Testing twelve moments of four fermion modes

The c are fermion operators, and n = c†c. Does any state have these means?
  (a) ⟨n₁⟩ = 0.7, ⟨n₃⟩ = 0.35, ⟨n₁n₃⟩ = 0.3, ⟨n₁n₄⟩ = 0.55, ⟨n₂n₃⟩ = 0.3, ⟨n₂n₄⟩ = 0.05, ⟨n₃n₄⟩ = 0.05, ⟨n₁c†₃c₄⟩ = −0.3, ⟨n₃c†₁c₂⟩ = 0.2, ⟨n₄c†₁c₂⟩ = 0.05, ⟨n₄c†₁c₃⟩ = 0.15, ⟨n₄c†₂c₃⟩ = 0.05
  (b) ⟨n₁⟩ = 0.4, ⟨n₃⟩ = 0.9, ⟨n₁n₃⟩ = 0.25, ⟨n₁n₄⟩ = 0.3, ⟨n₂n₃⟩ = 0.8, ⟨n₂n₄⟩ = 0.05, ⟨n₃n₄⟩ = 0.05, ⟨n₁c†₃c₄⟩ = 0, ⟨n₃c†₁c₂⟩ = −0.4, ⟨n₄c†₁c₂⟩ = −0.1, ⟨n₄c†₁c₃⟩ = −0.3, ⟨n₄c†₂c₃⟩ = −0.25
  (c) ⟨n₁⟩ = 0.3, ⟨n₃⟩ = 0.7, ⟨n₁n₃⟩ = 0.05, ⟨n₁n₄⟩ = 0.2, ⟨n₂n₃⟩ = 0.2, ⟨n₂n₄⟩ = 0.05, ⟨n₃n₄⟩ = 0.45, ⟨n₁c†₃c₄⟩ = −0.1, ⟨n₃c†₁c₂⟩ = −0.3, ⟨n₄c†₁c₂⟩ = −0.1, ⟨n₄c†₁c₃⟩ = −0.3, ⟨n₄c†₂c₃⟩ = 0.15
  (d) ⟨n₁⟩ = 0.9, ⟨n₃⟩ = 0.15, ⟨n₁n₃⟩ = 0.05, ⟨n₁n₄⟩ = 0.65, ⟨n₂n₃⟩ = 0.15, ⟨n₂n₄⟩ = 0.5, ⟨n₃n₄⟩ = 0.05, ⟨n₁c†₃c₄⟩ = −0.25, ⟨n₃c†₁c₂⟩ = −0.05, ⟨n₄c†₁c₂⟩ = −0.2, ⟨n₄c†₁c₃⟩ = 0.15, ⟨n₄c†₂c₃⟩ = 0.2

(a) For A = x₁·n₁c₃ + x₂·c†₃c₄c₁ + x₃·c†₃c₄c₂ + x₄·n₃c₄ with real x, every state has ⟨A†A + AA†⟩ = xᵀMx ≥ 0 (the T2 condition). Here Mᵢⱼ is the real part of ⟨Oᵢ†Oⱼ + OⱼOᵢ†⟩, for the operators O in A. The given means are real, so the adjoint of each operator has the same mean:
  M₁₁ = ⟨n₁⟩; M₁₂ = 0; M₁₃ = 0; M₁₄ = −⟨n₁c†₃c₄⟩
  M₂₂ = ⟨n₃⟩ − ⟨n₁n₃⟩ + ⟨n₁n₄⟩ − ⟨n₃n₄⟩; M₂₃ = −⟨n₃c†₁c₂⟩ + ⟨n₄c†₁c₂⟩; M₂₄ = −⟨n₄c†₁c₃⟩
  M₃₃ = ⟨n₃⟩ − ⟨n₂n₃⟩ + ⟨n₂n₄⟩ − ⟨n₃n₄⟩; M₃₄ = −⟨n₄c†₂c₃⟩
  M₄₄ = ⟨n₃⟩
With the given numbers, M = [[0.7, 0, 0, 0.3], [0, 0.55, −0.15, −0.15], [0, −0.15, 0.05, −0.05], [0.3, −0.15, −0.05, 0.35]]. No principal 2 × 2 minor is negative. Completing squares,
  20xᵀMx = (2/7)(7x₁ + 3x₄)² + (−3x₂ + x₃ − x₄)² + 2(x₂ − 3x₄)² − (102/7)x₄².

The squared forms are independent, so a negative coefficient makes xᵀMx negative for some x, and no state has these means. For example, A = n₁c₃ − n₃c₄ − c†₃c₄c₁ − 3c†₃c₄c₂ demands ⟨n₁⟩ + 11⟨n₃⟩ − ⟨n₁n₃⟩ + ⟨n₁n₄⟩ − 9⟨n₂n₃⟩ + 9⟨n₂n₄⟩ − 10⟨n₃n₄⟩ + 2⟨n₁c†₃c₄⟩ − 6⟨n₃c†₁c₂⟩ + 6⟨n₄c†₁c₂⟩ − 2⟨n₄c†₁c₃⟩ − 6⟨n₄c†₂c₃⟩ ≥ 0, but 0.7 + 11·0.35 − 0.3 + 0.55 − 9·0.3 + 9·0.05 − 10·0.05 + 2·(−0.3) − 6·0.2 + 6·0.05 − 2·0.15 − 6·0.05 = −0.05.

(b) With the given numbers, M = [[0.4, 0, 0, 0], [0, 0.9, 0.3, 0.3], [0, 0.3, 0.1, 0.25], [0, 0.3, 0.25, 0.9]]. Completing squares,
  20xᵀMx = 8x₁² + (1/2)(6x₂ + 2x₃ + 5x₄)² + (1/22)(−18x₂ + 11x₄)² − (162/11)x₂².

No state has these means: A = n₃c₄ + c†₃c₄c₁ − 4c†₃c₄c₂ demands 18⟨n₃⟩ − ⟨n₁n₃⟩ + ⟨n₁n₄⟩ − 16⟨n₂n₃⟩ + 16⟨n₂n₄⟩ − 17⟨n₃n₄⟩ + 8⟨n₃c†₁c₂⟩ − 8⟨n₄c†₁c₂⟩ − 2⟨n₄c†₁c₃⟩ + 8⟨n₄c†₂c₃⟩ ≥ 0, but 18·0.9 − 0.25 + 0.3 − 16·0.8 + 16·0.05 − 17·0.05 + 8·(−0.4) − 8·(−0.1) − 2·(−0.3) + 8·(−0.25) = −0.4.

(c) With the given numbers, M = [[0.3, 0, 0, 0.1], [0, 0.4, 0.2, 0.3], [0, 0.2, 0.1, −0.15], [0.1, 0.3, −0.15, 0.7]]. Completing squares,
  20xᵀMx = (2/3)(3x₁ + x₄)² + (1/2)(4x₂ + 2x₃ − 3x₄)² + (1/318)(72x₂ + 53x₄)² − (864/53)x₂².

No state has these means: A = −n₃c₄ + c†₃c₄c₁ − 2c†₃c₄c₂ demands 6⟨n₃⟩ − ⟨n₁n₃⟩ + ⟨n₁n₄⟩ − 4⟨n₂n₃⟩ + 4⟨n₂n₄⟩ − 5⟨n₃n₄⟩ + 4⟨n₃c†₁c₂⟩ − 4⟨n₄c†₁c₂⟩ + 2⟨n₄c†₁c₃⟩ − 4⟨n₄c†₂c₃⟩ ≥ 0, but 6·0.7 − 0.05 + 0.2 − 4·0.2 + 4·0.05 − 5·0.45 + 4·(−0.3) − 4·(−0.1) + 2·(−0.3) − 4·0.15 = −0.5.

(d) With the given numbers, M = [[0.9, 0, 0, 0.25], [0, 0.7, −0.15, −0.15], [0, −0.15, 0.45, −0.2], [0.25, −0.15, −0.2, 0.15]]. Completing squares,
  20xᵀMx = (1/18)(18x₁ + 5x₄)² + (1/9)(−3x₂ + 9x₃ − 4x₄)² + (13/9)(3x₂ − x₄)² − (29/18)x₄².

No state has these means: A = n₁c₃ − 2n₃c₄ − c†₃c₄c₁ − c†₃c₄c₂ demands ⟨n₁⟩ + 6⟨n₃⟩ − ⟨n₁n₃⟩ + ⟨n₁n₄⟩ − ⟨n₂n₃⟩ + ⟨n₂n₄⟩ − 2⟨n₃n₄⟩ + 4⟨n₁c†₃c₄⟩ − 2⟨n₃c†₁c₂⟩ + 2⟨n₄c†₁c₂⟩ − 4⟨n₄c†₁c₃⟩ − 4⟨n₄c†₂c₃⟩ ≥ 0, but 0.9 + 6·0.15 − 0.05 + 0.65 − 0.15 + 0.5 − 2·0.05 + 4·(−0.25) − 2·(−0.05) + 2·(−0.2) − 4·0.15 − 4·0.2 = −0.05.